Choosing moments to bound the energy of a seven-site cluster with 17 bonds in the Hubbard model

The seven sites have one orbital each, and the 17 bonds are 1–2–3–4–5–6, 1–5, 1–6, 1–7, 2–4, 2–6, 2–7, 3–5, 3–6, 3–7, 4–6, 4–7 and 5–7. The Hamiltonian is H = −Σ tᵢⱼhᵢⱼ + U Σ nᵢ↑nᵢ↓, where hᵢⱼ = Σσ (c†ᵢσ cⱼσ + h.c.) hops along a bond. The hopping tᵢⱼ is 1.5 on 3–4, and 1 on the other bonds, with U = 8.

E₀ is the lowest energy of this finite lattice model with four electrons. Which of 12 families of constraints raise a lower bound on it most cheaply?

Bounds are rounded outwards (lower ones down, upper ones up), and in the table of candidates, shares between 1.5% and 2% are rounded down. Unless stated otherwise, gaps and percentages come from the printed numbers.

The one-electron levels are −5.048, −0.563, 0 (twice), 1.500, 2 and 2.111, so four free electrons close a shell below a gap of 0.563, at a total of −11.22. With the interaction, the best determinant found, which breaks spin symmetry with |n↑ − n↓| up to 0.78, gives E₀ ≤ −8.0013, and a Lanczos vector of spin 0 over 441 determinants gives E₀ ≤ −8.7547. Their difference, 0.7534, serves as the correlation energy.

A ground state makes the matrix ⟨A†B⟩ positive semidefinite for A, B in any list of operators, and has ⟨A†(Σnᵢ − 4)⟩ = 0, so the least ⟨H⟩ under these conditions is a lower bound. The first list has 1, cᵢσ, nᵢ, nᵢ↑nᵢ↓, cᵢ↑cᵢ↓, the spins Sᵢ and their adjoints. Averaging over spin rotations and the 16 permutations of the sites that preserve H leaves 45 unknown moments, and the bound is −11.0995. No state has the optimal moments found. They make site 1 empty, single and double with probabilities p₀ = 0.000, p₁ = 1.000 and p₂ = 0.000, for which Cauchy–Schwarz limits √(⟨h₁₂⟩² + ⟨h₁₅⟩² + ⟨h₁₆⟩² + ⟨h₁₇⟩²) to √(8p₁)(√p₀ + √p₂) = 0.00, yet they have √(0.814² + 0.814² + 0.814² + 0.814²) = 1.63.

At site 1 the equations of motion are
  [c₁↑, H] = −c₂↑ − c₅↑ − c₆↑ − c₇↑ + 8n₁↓c₁↑,
  [n₁↓c₁↑, H] = 8n₁↓c₁↑ − (n₁↓c₂↑ − S⁻₁c₂↓ + c†₂↓c₁↑c₁↓) − (n₁↓c₅↑ − S⁻₁c₅↓ + c†₅↓c₁↑c₁↓) − (n₁↓c₆↑ − S⁻₁c₆↓ + c†₆↓c₁↑c₁↓) − (n₁↓c₇↑ − S⁻₁c₇↓ + c†₇↓c₁↑c₁↓).
They suggest some of these 12 candidates, each taken together with adjoints, spin-rotated images and i ↔ j:
- Hubbard operators: nᵢ↓cᵢ↑ on the 7 sites
- bond hops: c†ᵢσ cⱼσ′ on the 17 bonds
- bond pairs: cᵢσ cⱼσ′ on the 17 bonds
- spin-dressed electrons: Sᶻᵢcⱼ↑ + S⁻ᵢcⱼ↓ on the 17 bonds
- charge-dressed electrons: nᵢcⱼ↑ on the 17 bonds
- pair-dressed holes: c†ⱼ↓cᵢ↑cᵢ↓ on the 17 bonds
- assisted hops: Σσ (nᵢ,−σ − ½)c†ᵢσ cⱼσ on the 17 bonds
- distant spin dressings: Sᶻᵢcₖ↑ + S⁻ᵢcₖ↓ on the 4 pairs i, k two bonds apart
- distant pairs: cᵢσ cₖσ′ on the 4 pairs i, k two bonds apart
- two-site density matrices: ρ ⪰ 0 on the 17 bonds
- three-site density matrices: ρ ⪰ 0 on the 34 connected triples
- stationarity conditions: ⟨[H, A†B]⟩ = 0, true of any eigenstate, for A and B of the form cᵢ↑ or nᵢ↓cᵢ↑

Each round tries every candidate left. The table gives the share of the remaining gap that it closes, and in brackets the moments that it adds. Of those that close at least 2% and a third of the round's largest share, the best per added moment is kept. A row ends when its family is kept. We stop after six rounds. Figures for sets whose bounds aren't printed use unrounded values.

candidate | round 1 | round 2 | round 3 | round 4 | round 5 | round 6
Hubbard operators | 50% (15)
bond hops | 26% (83) | 16% (77) | 19% (70) | 5% (49) | 6% (34)
bond pairs | 12% (54) | 3% (48) | 9% (48) | 1% (38) | 1% (28) | 1% (7)
spin-dressed electrons | 0% (87) | 67% (88) | 60% (99)
charge-dressed electrons | 12% (83) | 34% (84) | 41% (106) | 40% (119)
pair-dressed holes | 34% (79) | 7% (93) | 9% (109) | 10% (119) | 8% (156) | 8% (146)
assisted hops | 23% (179) | 4% (167) | 18% (167) | 7% (158) | 0.4% (124) | 5% (162)
distant spin dressings | 0% (18) | 67% (20)
distant pairs | 6% (12) | <0.1% (9) | 0% (8) | 0% (8) | 0% (8) | 0% (1)
two-site density matrices | 20% (10) | 20% (0) | 15% (0) | 6% (0) | 0.1% (0) | 0.1% (0)
three-site density matrices | 30% (335) | 54% (320) | 37% (310) | 23% (251) | 16% (205) | 14% (195)
stationarity conditions | 0% (15) | 1% (12) | 1.5% (12) | 0.2% (12) | 0.1% (12) | 0.2% (6)

round | added | moments | largest block | seconds for the kept set | E₀ ≥ | gap/correlation energy
1 | Hubbard operators | 60 | 6 | 0.05 | −9.9194 | 155%
2 | distant spin dressings | 80 | 9 | 0.05 | −9.1390 | 51%
3 | spin-dressed electrons | 179 | 16 | 0.09 | −8.9083 | 20%
4 | charge-dressed electrons | 298 | 23 | 0.2 | −8.8465 | 12%
5 | bond hops | 332 | 23 | 0.3 | −8.8413 | 11%
6 | three-site density matrices | 527 | 23 | 0.7 | −8.8294 | 9.9%

The spin-dressed electrons work together with the Hubbard operators: they raise the bound by under 0.001 in round 1, but by 0.781 in round 2. Once the distant spin dressings are in, the gain from three-site density matrices falls from 0.630 to 0.144. Leaving one family out of the final set multiplies its gap by 8.2 (Hubbard operators), 2.7 (distant spin dressings), 1.87 (spin-dressed electrons), 1.44 (charge-dressed electrons), 1.03 (bond hops) and 1.16 (three-site density matrices).

Here are some uncertified moments of the optima found, beside the symmetry-averaged trial state's. Spin correlations are left out where the energy needn't fix them yet.

moment | round 1 | round 2 | round 6 | trial state
⟨n₁⟩ | 0.728 | 0.732 | 0.772 | 0.795
⟨n₂⟩ | 0.547 | 0.520 | 0.540 | 0.542
⟨n₃⟩ | 0.543 | 0.595 | 0.535 | 0.519
⟨n₁↑n₁↓⟩ | 0.008 | 0.016 | 0.017 | 0.017
⟨n₂↑n₂↓⟩ | 0.011 | 0.014 | 0.016 | 0.017
⟨n₃↑n₃↓⟩ | 0.012 | 0.023 | 0.022 | 0.021
⟨h₁₂⟩ | 0.608 | 0.547 | 0.494 | 0.484
⟨h₂₃⟩ | 0.505 | 0.461 | 0.524 | 0.530
⟨h₂₆⟩ | 0.601 | 0.609 | 0.544 | 0.533
⟨h₃₄⟩ | 1.085 | 1.167 | 0.994 | 0.980
⟨S₁·S₂⟩ | – | – | −0.108 | −0.171
⟨S₂·S₃⟩ | – | – | −0.061 | −0.077
⟨S₂·S₆⟩ | – | – | −0.048 | −0.040
⟨S₃·S₄⟩ | – | – | −0.118 | −0.105

The mean occupations per one-electron orbital, each rounded on its own, are:

level | round 1 | round 2 | round 6 | trial state
−5.048 | 1.964 | 1.910 | 1.879 | 1.879
−0.563 | 1.048 | 1.128 | 0.999 | 0.972
0.000 | 0.493 | 0.430 | 0.506 | 0.509
1.500 | 0.000 | 0.011 | 0.038 | 0.029
2.000 | 0.000 | 0.000 | 0.029 | 0.041
2.111 | 0.002 | 0.091 | 0.044 | 0.061

With the multipliers checked in interval arithmetic, the families kept give −8.8294 ≤ E₀ ≤ −8.7547. For other values of U, here is the bracket with the first list and Hubbard operators, and the share of it that one more family closes.

U | −8 | −2 | 1 | 2 | 4 | 16
E₀ ≤ | −20.862 | −13.043 | −10.496 | −9.937 | −9.424 | −8.070
E₀ ≥ | −21.706 | −13.286 | −10.651 | −10.458 | −10.247 | −9.452
bond hops | 0.2% | 1% | 18% | 7% | 14% | 14%
bond pairs | 0% | 0% | 0% | <0.1% | 2% | 3%
spin-dressed electrons | 10% | 37% | 84% | 63% | 69% | 62%
charge-dressed electrons | 36% | 56% | 50% | 28% | 33% | 33%
pair-dressed holes | 7% | 14% | 6% | 5% | 6% | 7%
assisted hops | 2% | 0.1% | 3% | 0% | 1% | 5%
distant spin dressings | 27% | 57% | 68% | 52% | 62% | 67%
distant pairs | 0% | 0% | 0% | 0.1% | 0% | 0.1%
two-site density matrices | 2% | 10% | 13% | 7% | 15% | 21%
three-site density matrices | 62% | 59% | 57% | 36% | 49% | 53%
stationarity conditions | 1% | 0.3% | 1% | 1% | 1% | 1%